Cutting a C₁₃H₁₃ radical with one hexagon into fragments: lower bounds in the Hubbard model

The molecule is C₁₃H₁₃, with the SMILES [CH2]C(=C)c1cc(C=C)cc(C=C)c1. Its 13 carbons, numbered in that order, have one π orbital each, and the 13 bonds are 1–2–3, 4–5–6–7–8, 9–10–11–12, 2–4, 4–13, 6–9 and 10–13. The Hamiltonian is H = −t Σ hᵢⱼ + U Σ nᵢ↑nᵢ↓, where hᵢⱼ = Σσ (c†ᵢσ cⱼσ + h.c.) hops along a bond. Here t = 1 and U = 8, so energies are in units of t.

We bound E₀, the lowest energy of this finite lattice model with 13 π electrons, using interacting pieces of at most six atoms.

Bounds are rounded outwards (lower ones down, upper ones up). Gaps and percentages come from the printed numbers.

From above, the best determinant found gives −3.184 and a matrix-product state of bond dimension 200 gives E₀ ≤ −4.204, with a hopping energy of −8.00. For a lower bound, put xᵢ = nᵢ − 1 and qᵢ = xᵢ²/2. Since Σxᵢ = 0, the on-site terms equal 8Σqᵢ. If H is cut into pieces, E₀ is at least the sum of their lowest eigenvalues, each taken over all electron numbers N and spins S (Anderson's bound).

Start with the bonds. Each term is shared equally among those of the 13 pieces that contain it. Like pieces share a row.

piece | how many | N, S | energy ≥
−h₁₂ + 8q₁ + (8/3)q₂ | 2 | 2, 0 | −0.66667
−h₂₄ + (8/3)(q₂ + q₄) | 1 | 2, 0 | −1.07037
−h₄₅ + (8/3)q₄ + 4q₅ | 8 | 2, 0 | −0.93675
−h₇₈ + 4q₇ + 8q₈ | 2 | 2, 0 | −0.60556

So E₀ ≥ −2×0.66667 − 1.07037 − 8×0.93675 − 2×0.60556 = −11.10883. The pieces' ground states disagree: ⟨q₂⟩ is 0.050 in {1, 2} but 0.111 in {2, 4} (the symmetry-averaged trial state has 0.048). Moving a little of a term to the piece where it contributes the higher energy raises the sum.

The next table tunes the shares, then adds a free-electron piece that spans the whole graph (its minimum is −Σ|one-electron levels|), and then lets overlapping pieces trade terms Sᵢ·Sⱼ, xᵢxⱼ and longer hops that cancel in the sum. A piece that lies inside a larger one is dropped. A linking piece is a bond that those rings miss, with its neighbours if that makes at most six.

pieces | how many | atoms in each | equal | tuned | free piece | trades | gap/hopping energy | seconds
bonds | 13 | 2 | −11.109 | −10.770 | −10.112 | −10.112 | 74% | 0.6
stars (an atom and its neighbours) | 9 | 3–4 | −6.156 | −4.906 | −4.906 | −4.820 | 7.7% | 1.8
connected triples | 17 | 3 | −7.063 | −5.878 | −5.878 | −5.799 | 20% | 2.8
hexagons with linking pieces | 4 | 5–6 | −4.912 | −4.590 | −4.590 | −4.477 | 3.4% | 9.5
connected sets of four | 24 | 4 | −6.731 | −4.874 | −4.874 | −4.660 | 5.7% | 12
bonds with all their neighbours | 9 | 5–6 | −5.963 | −4.595 | −4.595 | −4.482 | 3.5% | 13

For the hexagons with linking pieces, the three steps remove 45%, 0% and 16% of the equal shares' gap.

Here is a whole certificate on the hexagons with linking pieces, with the shares from the column “trades” rounded. One piece is left with no terms. Copies are images under the symmetries of H. A piece's slack is its mean in the symmetry-averaged trial state less its bound.

piece | copies | N, S | energy ≥ | slack
−(h₁₂ + h₂₃ + h₂₄) − 0.45(h₄₅ + h₄,₁₃) + 8(q₁ + q₂ + q₃) + 6.75q₄ + 0.2(q₅ + q₁₃) + 0.15(x₄x₅ + x₄x₁₃) − 0.5x₅x₁₃ + 0.2(S₄·S₅ + S₄·S₁₃) + 0.35S₅·S₁₃ | 1 | 5, 1/2 or 7, 1/2 | −1.395 | 0.074
−0.55(h₄₅ + h₄,₁₃ + h₅₆ + h₆₉ + h₉,₁₀ + h₁₀,₁₃) + 1.25q₄ + 7.5(q₅ + q₉ + q₁₃) + 1.4(q₆ + q₁₀) − 0.15(x₄x₅ + x₄x₁₃) − 0.05(x₅x₆ + x₁₀x₁₃) + 0.55(x₅x₉ + x₉x₁₃) + 0.5x₅x₁₃ − 0.2(S₄·S₅ + S₄·S₁₃ + S₅·S₆ + S₆·S₉ + S₉·S₁₀ + S₁₀·S₁₃) − 0.35(S₅·S₉ + S₅·S₁₃ + S₉·S₁₃) | 1 | 6, 0 | −0.850 | 0.128
−0.45(h₅₆ + h₆₉) − (h₆₇ + h₇₈) + 0.3q₅ + 6.6q₆ + 8(q₇ + q₈) + 0.25q₉ + 0.05x₅x₆ − 0.55x₅x₉ + 0.2(S₅·S₆ + S₆·S₉) + 0.35S₅·S₉ | 2 | 3, 1/2 or 7, 1/2 | −1.124 | 0.043

So E₀ ≥ −1.395 − 0.850 − 2×1.124 = −4.493. The slacks of all copies add up to 0.288, which is this certificate's gap up to rounding, and 44% of that lies in the piece on {4, 5, 6, 9, 10, 13}. The best entry in the table of all the cuts gives −4.477 ≤ E₀ ≤ −4.204.